Mean-field theory and entanglement in a compass model in a field on a bow tie

Each site has a spin ½ with Pauli matrices X, Y, Z, and a string is a product of these. Is the lowest energy of a product of single-site states also a lower bound on the lowest eigenvalue E₀?
  (a) H = −Z₁Z₂ − Y₁Y₃ − X₂X₃ − Z₃Z₄ − Z₃Z₅ − X₄X₅ − Z₁ − Z₂ − Z₃ − Z₄ − Z₅
  (b) H = 3X₁X₂ − 2X₁X₃ − 2Z₂Z₃ − 2Z₃Z₄ − 2Y₃Y₅ + 3X₄X₅ − Z₁ − Z₂ − Z₃ − Z₄ − Z₅

Bounds are rounded outwards (lower ones down, upper ones up). Percentages come from the rounded numbers as printed.

(a) Such a product, with Bloch vectors (xᵢ, yᵢ, zᵢ), has the energy E = −z₁z₂ − y₁y₃ − x₂x₃ − z₃z₄ − z₃z₅ − x₄x₅ − z₁ − z₂ − z₃ − z₄ − z₅. Each vector has length at most 1, so with one Lagrange multiplier for each site,
  L = 2(y₁² + z₁²) + 2(x₂² + z₂²) + 3(x₃² + y₃² + z₃²) + 2(x₄² + z₄²) + 2(x₅² + z₅²) ≤ 11,
and completing the squares gives
  2E + L + 5 = (1/2)(2x₂ − x₃)² + (5/2)x₃² + (1/2)(2x₄ − x₅)² + (3/2)x₅² + (1/2)(2y₁ − y₃)² + (5/2)y₃² + (1/2)(2z₁ − z₂ − 1)² + (3/2)(z₂ − 1)² + (1/2)(−z₃ + 2z₄ − 1)² + (1/2)(−z₃ + 2z₅ − 1)² + 2(z₃ − 1)².
So every product of single-site states, and every mixture of them, has E ≥ −(11 + 5)/2 = −8.

Now allow entanglement, and start from the state with Z₁ = Z₂ = Z₃ = Z₄ = Z₅ = 1. With c = cos θ and s = sin θ, U = exp(iθG/2) has U†PU = cP + i·sPG if P anticommutes with G. Apply U in turn for
  G = Y₄X₅, c₁ = 24/25, s₁ = −7/25
  G = Y₁X₃, c₂ = 40/41, s₂ = 9/41
  G = X₂Y₃, c₃ = 40/41, s₃ = −9/41
Only products of the fixed strings have nonzero means in the starting state, so ⟨Z₁Z₂⟩ = ⟨Z₃⟩ = c₂c₃ = 1600/1681, ⟨Y₁Y₃⟩ = s₂ = 9/41, ⟨X₂X₃⟩ = −c₂s₃ = 360/1681, ⟨Z₃Z₄⟩ = ⟨Z₃Z₅⟩ = c₁c₂c₃ = 1536/1681, ⟨X₄X₅⟩ = −s₁ = 7/25, ⟨Z₁⟩ = c₂ = 40/41, ⟨Z₂⟩ = c₃ = 40/41, ⟨Z₄⟩ = ⟨Z₅⟩ = c₁ = 24/25. This gives ⟨H⟩ = −1600/1681 − 9/41 − 360/1681 − 1536/1681 − 1536/1681 − 7/25 − 40/41 − 40/41 − 1600/1681 − 24/25 − 24/25 ≤ −8.3160. That is 4.0% deeper than the bound on products. So mean-field theory gives no lower bound, and every ground state is entangled.

On any set of mutually anticommuting strings P, Σ⟨P⟩² ≤ 1, because the operator Σ⟨P⟩P has the mean Σ⟨P⟩² and squares to that same number. These inequalities can be added with weights. The weighted sets
  1 × {X₂X₃, Z₂}
  1 × {Z₁Z₂, Y₁Y₃, X₂X₃}
  1 × {Y₁Y₃, Z₁}
  1 × {Y₁Y₃, X₂X₃, Z₃}
  1 × {Y₁Y₃, X₂X₃, Z₃Z₄}
  1 × {X₄X₅, Z₄}
  1 × {X₄X₅, Z₅}
  1 × {Z₃Z₅, X₄X₅}
add up to ⟨Z₁Z₂⟩² + 4⟨Y₁Y₃⟩² + 4⟨X₂X₃⟩² + ⟨Z₃Z₄⟩² + ⟨Z₃Z₅⟩² + 3⟨X₄X₅⟩² + ⟨Z₁⟩² + ⟨Z₂⟩² + ⟨Z₃⟩² + ⟨Z₄⟩² + ⟨Z₅⟩² ≤ 8. By Cauchy–Schwarz, with each squared coupling divided by its coefficient in that sum,
  ⟨H⟩² ≤ 8·(1 + 1/4 + 1/4 + 1 + 1 + 1/3 + 1 + 1 + 1 + 1 + 1) = 212/3,
so all states have ⟨H⟩ ≥ −8.4064.

Hence −8.4064 ≤ E₀ ≤ −8.3160, a gap of 1.1% of the trial energy's depth below the spectrum's mean (at 0). Numerically (uncertified) E₀ ≈ −8.3233, so the lower bound has 92% of the slack.

(b) Here E = 3x₁x₂ − 2x₁x₃ − 2z₂z₃ − 2z₃z₄ − 2y₃y₅ + 3x₄x₅ − z₁ − z₂ − z₃ − z₄ − z₅. With
  L = 4(x₁² + z₁²) + 4(x₂² + z₂²) + 5(x₃² + y₃² + z₃²) + 4(x₄² + z₄²) + 3(x₅² + y₅² + z₅²) ≤ 20,
we have
  2E + L + 29/12 = 3(x₄ + x₅)² + x₄² + (1/3)(−2y₃ + 3y₅)² + (11/3)y₃² + (1/3)(3z₅ − 1)² + (1/4)(3x₁ + 4x₂)² + (1/4)(4z₁ − 1)² + (1/5)(−2x₁ + 5x₃)² + (19/20)x₁² + (1/4)(4z₂ − 2z₃ − 1)² + (1/4)(−2z₃ + 4z₄ − 1)² + (1/3)(3z₃ − 2)².
So every product of single-site states has E ≥ −(20 + 29/12)/2 = −269/24 ≥ −11.2084.

Now allow entanglement, and start from the state with Z₁ = Z₂ = Z₃ = Z₄ = Z₅ = 1. Apply U in turn for
  G = Y₄X₅, c₁ = 4/5, s₁ = 3/5
  G = X₁Y₂, c₂ = 4/5, s₂ = 3/5
  G = X₁Y₃, c₃ = 12/13, s₃ = −5/13
  G = X₃Y₅, c₄ = 24/25, s₄ = 7/25
Then ⟨X₁X₂⟩ = −s₂ = −3/5, ⟨X₁X₃⟩ = −s₃ = 5/13, ⟨Z₂Z₃⟩ = c₂c₃c₄ = 1152/1625, ⟨Z₃Z₄⟩ = c₁c₃c₄ = 1152/1625, ⟨Y₃Y₅⟩ = c₃s₄ = 84/325, ⟨X₄X₅⟩ = −s₁c₄ = −72/125, ⟨Z₁⟩ = c₂c₃ = 48/65, ⟨Z₂⟩ = c₂ = 4/5, ⟨Z₃⟩ = c₃c₄ = 288/325, ⟨Z₄⟩ = c₁ = 4/5, ⟨Z₅⟩ = c₁c₄ = 96/125. This gives ⟨H⟩ = 3·(−3/5) − 2·(5/13) − 2·(1152/1625) − 2·(1152/1625) − 2·(84/325) + 3·(−72/125) − 48/65 − 4/5 − 288/325 − 4/5 − 96/125 ≤ −11.6424. That is 3.9% deeper than the bound on products, so the ground state is entangled.

The weighted sets
  2 × {X₁X₂, Z₁}
  2 × {X₁X₂, Z₂}
  2 × {X₁X₂, Z₂Z₃}
  2 × {X₄X₅, Z₄}
  2 × {X₁X₃, Z₂Z₃, Y₃Y₅}
  1 × {X₁X₃, Z₃Z₄, Y₃Y₅}
  2 × {X₁X₃, Y₃Y₅, Z₃}
  3 × {Z₃Z₄, Y₃Y₅, X₄X₅}
  2 × {Y₃Y₅, X₄X₅, Z₅}
add up to 6⟨X₁X₂⟩² + 5⟨X₁X₃⟩² + 4⟨Z₂Z₃⟩² + 4⟨Z₃Z₄⟩² + 10⟨Y₃Y₅⟩² + 7⟨X₄X₅⟩² + 2⟨Z₁⟩² + 2⟨Z₂⟩² + 2⟨Z₃⟩² + 2⟨Z₄⟩² + 2⟨Z₅⟩² ≤ 18. By Cauchy–Schwarz,
  ⟨H⟩² ≤ 18·(9/6 + 4/5 + 4/4 + 4/4 + 4/10 + 9/7 + 1/2 + 1/2 + 1/2 + 1/2 + 1/2) = 5346/35,
so all states have ⟨H⟩ ≥ −12.3590.

Hence −12.3590 ≤ E₀ ≤ −11.6424, a gap of 6.2% of the trial energy's depth below the spectrum's mean (at 0). Numerically E₀ ≈ −11.7423, so the lower bound has 86% of the slack.